Delsarte–Yudin bounds for 114 pure states on ℂP² with the Riesz repulsion 1/r⁵

N = 114 pure states of a system with 3 levels act as classical particles. Unit vectors x and y have the distance r = √(1 − |⟨x,y⟩|²). The energy E sums 1/r⁵ over all 6441 pairs, and E₀ is its minimum.

Bounds are rounded outwards (lower ones down, upper ones up). Gaps come from the printed bounds, and shares of the gap are rounded so that they add up.

With t = |⟨x,y⟩|², a pair has f(t) = 1/(1 − t)^(5/2). The zonal polynomials of ℂP² are P₁ = (3t − 1)/2, P₂ = (10t² − 8t + 1)/3, P₃ = (35t³ − 45t² + 15t − 1)/4, P₄ = (126t⁴ − 224t³ + 126t² − 24t + 1)/5, P₅ = (462t⁵ − 1050t⁴ + 840t³ − 280t² + 35t − 1)/6, P₆ = (1716t⁶ − 4752t⁵ + 4950t⁴ − 2400t³ + 540t² − 48t + 1)/7, … By the addition theorem, each structure factor S_k = 1 + (1/57) Σ_pairs P_k(t) is a sum of squares. For h = Σ c_k P_k,
E = 6498 c₀ − 57 h(1) + Σ_pairs (f − h) + 57 Σ_(k≥1) c_k S_k,
so E₀ ≥ 6498 c₀ − 57 h(1) if h ≤ f and c₁, c₂, … ≥ 0.

Where should h touch f? The uniform moments are ⟨t^j⟩ = 1/3, 1/6, 1/10, 1/15, 1/21, 1/28, 1/36, … If S₁ to S_m vanished, a particle's 113 partners would have Σ t^j = 114⟨t^j⟩ − 1 = 37, 18, 52/5, 33/5, 31/7, 43/14, 13/6, … up to j = m. Rule m, the Gauss or Radau quadrature for these sums, puts w partners at each root t of a polynomial. As f's derivatives are nonnegative, its Hermite interpolant there is an h ≤ f. Each has c_k ≥ 0, and proves E₀ ≥ 57 Σ w f. The last column is the rule's own 1 + Σ w P_(m+1)(t), which no real configuration can make negative. All entries are calculated from the unrounded t and w.
m | polynomial | t (w) | f(t) | lower bound | S_(m+1)
1 | 113t − 37 | 0.327 (113) | 2.696 | 17362 | −20
2 | t(37t − 18) | 0 (36.94), 18/37 (76.06) | 1.000, 5.292 | 25047 | −14
3 | 175t² − 134t + 16 | 0.148 (69.83), 0.618 (43.17) | 1.493, 11.07 | 33168 | −7.1
4 | t(80t² − 75t + 14) | 0 (17.64), 0.257 (65.88), 0.680 (29.48) | 1.000, 2.103, 17.30 | 37963 | −4.7
5 | 455t³ − 525t² + 155t − 9 | 0.077 (40.29), 0.360 (51.03), 0.717 (21.68) | 1.221, 3.049, 23.57 | 40791 | −1.0
6 | t(126t³ − 154t² + 51t − 4) | 0 (6.65), 0.114 (40.02), 0.385 (45.92), 0.723 (20.41) | 1.000, 1.353, 3.370, 24.83 | 41169 | 3.5
At m = 7, 294t⁴ − 56t³ − 231t² + 94t − 6 has a root outside (0, 1). Rule 6 has S₈ = 3.4, S₉ = −3.3, S₁₀ = 2.1, S₁₁ = 1.1, S₁₂ = 1.2.

For an explicit h of degree 5, round the nodes to 0.1, 0.1, 0.35, 0.35, 0.7, 0.7 (doubled where h is tangent). Calculated unrounded and shown to 5 decimals, f's divided differences are
order 0: 1.30135, 1.30135, 2.93573, 2.93573, 20.28602, 20.28602
order 1: 3.61486, 6.53754, 11.29128, 49.57225, 169.05017
order 2: 11.69072, 19.01498, 109.37419, 341.36549
order 3: 29.29702, 150.59869, 662.83229
order 4: 202.16945, 853.72266
order 5: 1085.92201
h = 1.30135 + 3.61486(t − 0.1) + 11.69072(t − 0.1)² + 29.29702(t − 0.1)²(t − 0.35) + 202.16945(t − 0.1)²(t − 0.35)² + 1085.92201(t − 0.1)²(t − 0.35)²(t − 0.7)
= 0.27071 + 22.52697t − 190.67763t² + 827.38913t³ − 1535.30576t⁴ + 1085.92201t⁵
= 8.09586 + 34.92905 P₁ + 57.57244 P₂ + 58.41334 P₃ + 37.01186 P₄ + 14.10288 P₅.
Here f − h = (t − 0.1)²(t − 0.35)²(t − 0.7)² f⁽⁶⁾(ξ)/720 ≥ 0, h(1) = 210.12543 and E₀ ≥ 40629.

Rule 6 violates S₉ ≥ 0. Linear programs go further, with h ≤ f proved in interval arithmetic.
degree | k > 6 held at S_k ≈ 0 | nearest shells t (w) with w ≥ 0.01, uncertified | lower bound | next S_k ≤ −0.002 (k ≤ 22) | seconds
9 | 9 | 0.186 (26.57), 0.401 (40.42), 0.725 (19.99) | 41251 | S₁₀ = −1.0 | 0.06
10 | 9, 10 | 0.24 (24.62), 0.415 (34.99), 0.726 (19.76) | 41286 | S₁₃ = −0.21 | 0.07
13 | 9, 10, 13 | 0.242 (24.52), 0.415 (34.76), 0.726 (19.75) | 41287 | S₁₆ = −0.15 | 0.05
16 | 9, 10, 13, 16 | 0.243 (24.44), 0.415 (34.7), 0.726 (19.75) | 41287 | – | 0.07

The best of 599 numerical descents has, numerically, 114 inequivalent sites, with t from 8×10⁻⁷ to 0.786. Its verified energy gives 41287 ≤ E₀ ≤ 42032. Relative to the upper bound, the gap is 59% at degree 1, 40% at 2, 21% at 3, 9.7% at 4, 3.0% at 5, 2.1% at 6, 1.9% at 9, 1.8% at 10, 1.8% at 13 and 1.8% at 16.

Of the remaining gap of 745, Σ (f − h) supplies 43.2% (all shares are uncertified, and from unrounded values). Here the trial's pairs are assigned to the relaxed optimum's nearest shell in t:
r | partners, relaxed | partners, trial | share of gap
0.524 | 19.8 | 19.98 | 36.9%
0.765 | 34.7 | 32.82 | 5.9%
0.870 | 24.4 | 25.05 | 0.3%
0.962 | 29.4 | 24.46 | 0.1%
0.982 | 3.04 | 8.72 | under 0.1%
1.000 | 1.68 | 1.96 | under 0.1%
The S_k supply 56.8%, with 5.4% from those that the next table leaves out. Forbidding P_k at degree 16 adds the last column to the relative gap. A 0 means zero within the solvers' tolerance.
k | c_k | relaxed S_k | trial S_k | share of gap | loss
1 | 40.3 | 0 | 0.00010 | under 0.1% | 77%
2 | 71.4 | 0 | 0.0022 | 1.2% | 51%
4 | 60.6 | 0 | 0.0095 | 4.4% | 17%
5 | 31.4 | 0 | 0.045 | 10.9% | 7.4%
6 | 8.82 | 0 | 0.47 | 31.5% | 0.51%
7 | 0 | 4.1 | 3.3 | 0% | 0
8 | 0 | 1.2 | 0.95 | 0% | 0
9 | 1.15 | 0 | 0.39 | 3.4% | 0.28%

No slack term can exceed the gap, so a ground state has every r ≥ 0.25 (by interval bounds on the last f − h; the trial's least is 0.462) and S₁ ≤ 745/(57c₁) ≤ 0.33.